A ground-state bootstrap for the cluster–Ising chain in a field

Each site n ∈ ℤ has a spin ½, with Pauli matrices Xₙ, Yₙ, Zₙ, and

H = Σₙ [−XₙZₙ₊₁Xₙ₊₂ − 0.75 XₙXₙ₊₁ + 0.5 Zₙ].

Without a trial state, bound ⟨Zₙ⟩ and the energy per site, e, in every translation-invariant ground state.

Bounds are rounded outwards (lower ones down, upper ones up). Widths and percentages come from the printed bounds.

A ground state is stationary and no local operator A can lower its energy, so ⟨[H, A]⟩ = 0 and ⟨A†[H, A]⟩ ≥ 0. Here

[H, Xₙ] = 2i(0.5Yₙ − Xₙ₋₁YₙXₙ₊₁),
[H, Yₙ] = 2i(−0.5Xₙ − 0.75Xₙ₋₁Zₙ − 0.75ZₙXₙ₊₁ − Xₙ₋₂Zₙ₋₁Zₙ + Xₙ₋₁XₙXₙ₊₁ − ZₙZₙ₊₁Xₙ₊₂),
[H, Zₙ] = 2i(0.75Xₙ₋₁Yₙ + 0.75YₙXₙ₊₁ + Xₙ₋₂Zₙ₋₁Yₙ + YₙZₙ₊₁Xₙ₊₂).

A semidefinite program over locally translation-invariant density matrices on four spins gives only ⟨Zₙ⟩ ≥ −1. Each line adds one equation, or the real part of one inequality, rescaled and with its strings translated to the origin. It was picked for its gain and brevity, from up to 12 violated ones tried at that step. Its value at the previous optimum and the program's new bound follow. Any last steps that gained almost nothing are left out.
- A = X₁Y₂: ⟨3Z₁ − 2X₁X₂ − 2Y₁Y₂ + 3X₁Z₂X₃ + 4X₁Z₂Z₃X₄⟩ = 0 (was −3.00), and now ⟨Zₙ⟩ ≥ −0.882.

Starting afresh from ⟨Zₙ⟩ ≤ 1:
- A = 2X₁X₂ − iY₁X₂ − 2Y₁Y₂: ⟨34Z₁ − 15X₁X₂ + 8Z₁Z₂ − 8X₁X₃ − 6X₁X₂Z₃ − 36X₁Z₂X₃ − 8X₁Z₂X₃Z₄⟩ ≤ −8 (was 42.00), and now ⟨Zₙ⟩ ≤ 0.722.
- A = 2X₁ − iY₁ + 2Z₁X₂: ⟨15Z₁ − 11X₁X₂ − 4Y₁Y₂ − 2X₁X₃ − 16X₁Z₂X₃ + 8X₁Z₂X₄ + 8X₁Z₂Z₃X₄⟩ ≤ −10 (was −1.76), and now ⟨Zₙ⟩ ≤ 0.487.
- A = X₁Y₂: ⟨3Z₁ − 2X₁X₂ − 2Y₁Y₂ + 3X₁Z₂X₃ + 4X₁Z₂Z₃X₄⟩ = 0 (was 1.02), and now ⟨Zₙ⟩ ≤ 0.478.

Starting afresh from e ≤ 1.204:
- A = Z₁ − 2iY₁X₂ − 2Y₁Y₂: ⟨19Z₁ − 33X₁X₂ + 2Y₁Y₂ + 8Z₁Z₂ + 6X₁X₃ − 12X₁X₂Z₃ − 39X₁Z₂X₃ + 8X₁Z₂X₄ − 16X₁Z₂X₃Z₄ − 4X₁Z₂Z₃X₄⟩ ≤ −14 (was 57.40), and now e ≤ 0.194.
- A = X₁ − iY₁ + iY₁Z₂: ⟨Z₁ − 6X₁X₂ − 2Z₁Z₂ + 3X₁X₂Z₃ − 14X₁Z₂X₃ + 4X₁Z₂X₃Z₄⟩ ≤ −2 (was 7.22), and now e ≤ −0.084.
- A = X₂ − iY₂ + X₁Z₂: ⟨9Z₁ − 10X₁X₂ − 2Y₁Y₂ − 2X₁X₃ − 17X₁Z₂X₃ + 8X₁Z₃X₄ + 4X₁Z₂Z₃X₄⟩ ≤ −10 (was −3.80), and now e ≤ −0.147.

The state may be averaged over complex conjugation and over the Pauli strings that commute with H, which settles many equations. With the remaining ones that fit the window (for single strings A within it), and the inequalities of all A on k adjacent spins, the bounds are as follows. Widths are those of e, relative to the estimate |e| ≈ 1.17766 from the trial state below.

spins | k | equations | ⟨Zₙ⟩ | e | width / |e| | time
3 | 1 | 0 | −1 to 0.891 | −1.291 to 0.374 | 141% | 0.07 s
4 | 2 | 2 | −0.881 to 0.402 | −1.204 to −0.368 | 71% | 0.1 s
5 | 3 | 14 | −0.387 to −0.091 | −1.192 to −1.150 | 3.6% | 0.6 s
6 | 3 | 68 | −0.308 to −0.124 | −1.190 to −1.162 | 2.4% | 6 s

A matrix-product state of bond dimension 32 has ⟨Zₙ⟩ = −0.2066 and proves e ≤ −1.17766. On six spins:

conditions | ⟨Zₙ⟩
equations only | −0.744 to 0.744
equations, k = 1 | −0.744 to 0.466
equations, k = 2 | −0.744 to 0.261
equations, k = 3 | −0.308 to −0.124
e ≤ −1.17766 only | −0.400 to −0.143
equations, k = 3, e ≤ −1.17766 | −0.296 to −0.184

The interval from commutators, of width 0.184, is 1.4 times narrower than the one from the trial energy, of width 0.257. On six spins positivity alone gives e ≥ −1.190, and commutators add nothing to these digits. Without a trial state, the best bounds are −0.308 ≤ ⟨Zₙ⟩ ≤ −0.124 and −1.190 ≤ e ≤ −1.162. They come from the first table's row for six spins. The programs' certificates are not printed.